A strict-correlation bound on the ground state of three electrons hopping on 8 sites of a square lattice

A finite lattice model has three spin-polarized electrons, at most one per site. The sites are A (1,0), B (2,0), C (1,1), D (2,1), E (3,1), F (0,2), G (1,2), H (2,2):

    A B
    C D E
  F G H

The gate-screened pair energy 100(1/r − 1/√(r² + 16)) is rounded to w = 76, 47, 28, 23, 15, 12 at squared distances r² = 1, 2, 4, 5, 8, 10. An attraction −w to each of B, C and H (−110 on the site itself) gives the rounded site energies v = A −175, B −185, C −204, D −228, E −122, F −90, G −175, H −185. With n_i counting the particles on site i, the Hamiltonian is Ĥ = T + Σ v_i n_i + W, where W is the total repulsion and T hops with amplitude −t = −30 along the bonds AB, AC, BD, CD, CG, DE, DH, FG, GH. E₀ is its lowest eigenvalue.

Bounds are rounded outwards (lower ones down, upper ones up). Gaps come from the printed numbers.

The pair energies are
   B  C  D  E  F  G  H
A 76 76 47 23 23 28 23
B    47 76 47 15 23 28
C       76 28 47 76 47
D          76 23 47 76
E             12 23 47
F                76 28
G                   76

Upper bounds. Without hopping, the best configuration (list of occupied sites) is ADG, with repulsion 47 + 28 + 47 = 122 and site energy −578, so E₀ ≤ −456. A trial vector from diagonalizing 56 states gives E₀ ≤ −556.50, with ⟨n⟩ = A 0.61, B 0.34, C 0.25, D 0.69, E 0.11, F 0.08, G 0.62, H 0.31 (rounding makes them total 3.01). Gaps are relative to the 100.50 that hopping gains.

Lower bounds. For any potential u, Ĥ = (T + Σ (v_i + u_i) n_i) + (W − Σ u_i n_i). The first part describes free fermions, and is at least the sum of its lowest filled levels, which are rounded down here. The second is classical, and is at least its minimum over the 56 configurations.
1. Take u = 0. The filled levels sum to −278.80 − 216.85 − 211.70 = −707.35. The classical minimum is 58, at AEF. So E₀ ≥ −649.35 (gap 92%).
2. Take u = −v, which leaves bare hopping. The filled levels sum to −77.15 − 38.64 − 25.63 = −141.42. The classical minimum is 122 − 578 = −456, at ADG. So E₀ ≥ −597.42 (gap 41%).
3. Take the mean field of the trial occupations, Σ_{j≠i} w_ij ⟨n_j⟩, rounded and shifted: u = (2, 36, 79, 32, 15, 0, 5, 38). The filled levels sum to −242.77 − 195.61 − 190.05 = −628.43. The classical minimum is 122 − 153 = −31, at BCH. So E₀ ≥ −659.43 (gap 102%).
4. Maximize over u, which is Kohn–Sham theory with the strictly correlated functional, and round: u = (18, 37, 55, 84, 36, 0, 29, 39). The filled levels sum to −222.92 − 182.06 − 165.30 = −570.28. The classical minimum is 93 − 102 = −9, at ADF (tied with ADG, AEG, BCH, BEG and DEF). So E₀ ≥ −579.28 (gap 23%).

Before u is rounded, mixtures of the free ground states and of the classical minima share one density, A 0.59, B 0.40, C 0.40, D 0.55, E 0.06, F 0.06, G 0.54, H 0.40 (uncertified). The determinant of the filled levels is itself a trial state, with energy at most −549.1. The gap of 22.78 has two sources: the trial vector lies 5.85 above step 4's sum of levels and 16.93 above its classical minimum. Eight of the vector's likeliest configurations are
configuration | repulsion W | Σu | W − Σu above its minimum | probability
ADG | 47 + 28 + 47 = 122 | 131 | 0 | 0.287
BDG | 76 + 23 + 47 = 146 | 150 | 5 | 0.101
ADH | 47 + 23 + 76 = 146 | 141 | 14 | 0.074
BCH | 47 + 28 + 47 = 122 | 131 | 0 | 0.042
CDG | 76 + 76 + 47 = 199 | 168 | 40 | 0.042
AEG | 23 + 28 + 23 = 74 | 83 | 0 | 0.037
BGH | 23 + 28 + 76 = 127 | 105 | 31 | 0.036
AGH | 28 + 23 + 76 = 127 | 86 | 50 | 0.036

Changing the hopping, with u optimized anew and each gap relative to that hopping's gain:
t | E₀ ≥, with u = 0 | E₀ ≥, best u | E₀ ≤ | gap
2 | −559.9 | −462.14 | −457.07 | 474%
5 | −564.1 | −473.78 | −462.14 | 190%
15 | −592.2 | −514.76 | −494.34 | 53%
30 | −649.4 | −579.28 | −556.50 | 23%
50 | −734.1 | −668.56 | −645.90 | 12%
200 | −1422.7 | −1366.46 | −1345.75 | 2.3%